Coupled CH₃ tops in 1,1-dimethylsiletane

In 1,1-dimethylsiletane (SMILES C[Si]1(C)CCC1), in one puckered conformation, top 1 is a CH₃ on Si and top 2 a CH₃ on Si. Let φᵢ be top i's angle from the potential's minimum, right-handed about the bond that points out to it. With pᵢ = −i∂/∂φᵢ, yᵢ = 1 − cos 3φᵢ and sᵢ = sin 3φᵢ, the model on the torus is, in cm⁻¹,

H = 5.36p₁² + 5.37p₂² − 0.03p₁p₂ + 291y₁ + 246y₂ + 20y₁y₂ − 23s₁s₂.

The potential was fitted to MP2/def2-TZVP energies of relaxed structures (rms error 1 cm⁻¹), and the kinetic terms come from the moments of inertia; the rounded numbers define H. Each pᵢ is conserved modulo 3. Let E(σ₁,σ₂) be the lowest level with pᵢ ≡ σᵢ, and bound E(0,0), E(1,0), E(0,1), E(1,1) and E(1,−1) well enough to order them. All claims are about this model, not about experiment.

Bounds, including derived ones and the separated tops' levels, are rounded outwards (lower ones down, upper ones up), unless marked ≈. The percentage comes from the printed numbers.

First separate the tops, using −0.03p₁p₂ ≥ −0.015(p₁² + p₂²), 20y₁y₂ ≥ 0 and −23s₁s₂ ≥ −11.5(s₁² + s₂²). Then H ≥ h₁ + h₂, with h₁ = 5.345p₁² + 291y₁ − 11.5s₁² and h₂ = 5.355p₂² + 246y₂ − 11.5s₂². Plane waves with a bounded tail give their two lowest levels from below: h₁ has 77.856 and 228.097 for σ = 0, and 77.858 and 228.039 for σ = ±1; h₂ has 70.986 and 207.668 for σ = 0, and 70.99 and 207.528 for σ = ±1. The sum of the two tops' lowest levels bounds a sector's lowest level. The smaller sum with one top excited, β, bounds its next level.

sector | separable bound | β
(0,0) | 148.842 | 285.524
(1,0) | 148.844 | 285.526
(0,1) | 148.846 | 285.384
(1,1) | 148.848 | 285.386
(1,−1) | 148.848 | 285.386

Against the upper bound E(0,0) ≤ 154.942981 found below, this is 6.10 too low (3.9% of E(0,0), in 300 ms), whereas the product state closest to the last Ritz vector below gives E(0,0) ≤ 155.034, 0.091 higher. Switching on one coupling at a time (uncertified), −0.03p₁p₂ moves the level by −0.00014 and leaves a slack of 0.21; 20y₁y₂ moves the level by 0.45 and leaves a slack of 0.45; −23s₁s₂ moves the level by −0.099 and leaves a slack of 5.4.

In waves with pᵢ = σᵢ + 3kᵢ, the diagonal is the kinetic energy plus 557, and the elements for a step in (p₁, p₂) are −155.5 for ±(3, 0), −133 for ±(0, 3), 10.75 for ±(3, 3) and −0.75 for ±(3, −3). Keep |kᵢ| ≤ M. The Ritz vector's mean and variance, evaluated exactly, go into Temple's inequality with β. In the table it first beats the separable bound at M = 3, where it is 155.0744 − 121.89/(285.524 − 155.0744) ≈ 154.140 for E(0,0). Differences between sectors are taken before the levels' bounds are rounded.

M | E(0,0) | E(1,0) − E(0,0) | E(0,1) − E(0,0) | E(1,1) − E(1,−1) | time
1 | [−1, 205] | [−214, 209] | [−214, 209] | [−230, 230] | 9 ms
2 | [141, 159] | [−19, 19] | [−19, 19] | [−22, 22] | 20 ms
3 | [154.13, 155.08] | [−1.3, 1.1] | [−1.2, 1.0] | [−1.6, 1.6] | 30 ms
4 | [154.924, 154.945] | [−0.034, 0.024] | [−0.024, 0.025] | [−0.043, 0.043] | 50 ms
5 | [154.94278, 154.94300] | [0.00076, 0.00145] | [0.00301, 0.00353] | [−0.0006, 0.0006] | 80 ms
6 | [154.942979, 154.942981] | [0.0012123, 0.0012167] | [0.0033018, 0.0033047] | [−3.7×10⁻⁶, 3.7×10⁻⁶] | 100 ms
7 | [154.942980, 154.942981] | [0.0012153, 0.0012154] | [0.0033034, 0.0033035] | [−2.0×10⁻⁸, 0.8×10⁻⁸] | 100 ms
8 | [154.942980, 154.942981] | [0.0012153, 0.0012154] | [0.0033034, 0.0033035] | [−5.697×10⁻⁹, −5.636×10⁻⁹] | 200 ms
9 | [154.942980, 154.942981] | [0.0012153, 0.0012154] | [0.0033034, 0.0033035] | [−5.6665×10⁻⁹, −5.6663×10⁻⁹] | 300 ms

The sign of E(1,0) − E(0,0) is fixed at M = 5, the sign of E(0,1) − E(0,0) is fixed at M = 5 and the sign of E(1,1) − E(1,−1) is fixed at M = 8. The last row's bounds also put E(0,1) − E(1,0) in [0.0020880, 0.0020881] and E(1,1) − E(0,1) in [0.0012154, 0.0012155], so the order in 1,1-dimethylsiletane is E(0,0) < E(1,0) < E(0,1) < E(1,1) < E(1,−1). The splitting E(1,0) − E(0,0) is 36.433 to 36.437 MHz. For independent tops the splittings would add; here the mean of E(1,±1) departs from that by an amount in [3.12×10⁻⁸, 3.13×10⁻⁸]. Alone, and uncertified, −0.03p₁p₂ would make E(1,1) − E(1,−1) equal to −3.5×10⁻⁹, and −23s₁s₂ to 5.2×10⁻¹¹.

Gaps and ratios use the printed bounds unless stated. Intermediate decimals and uncertified values are each rounded from full precision. The conclusions use the row M = 9.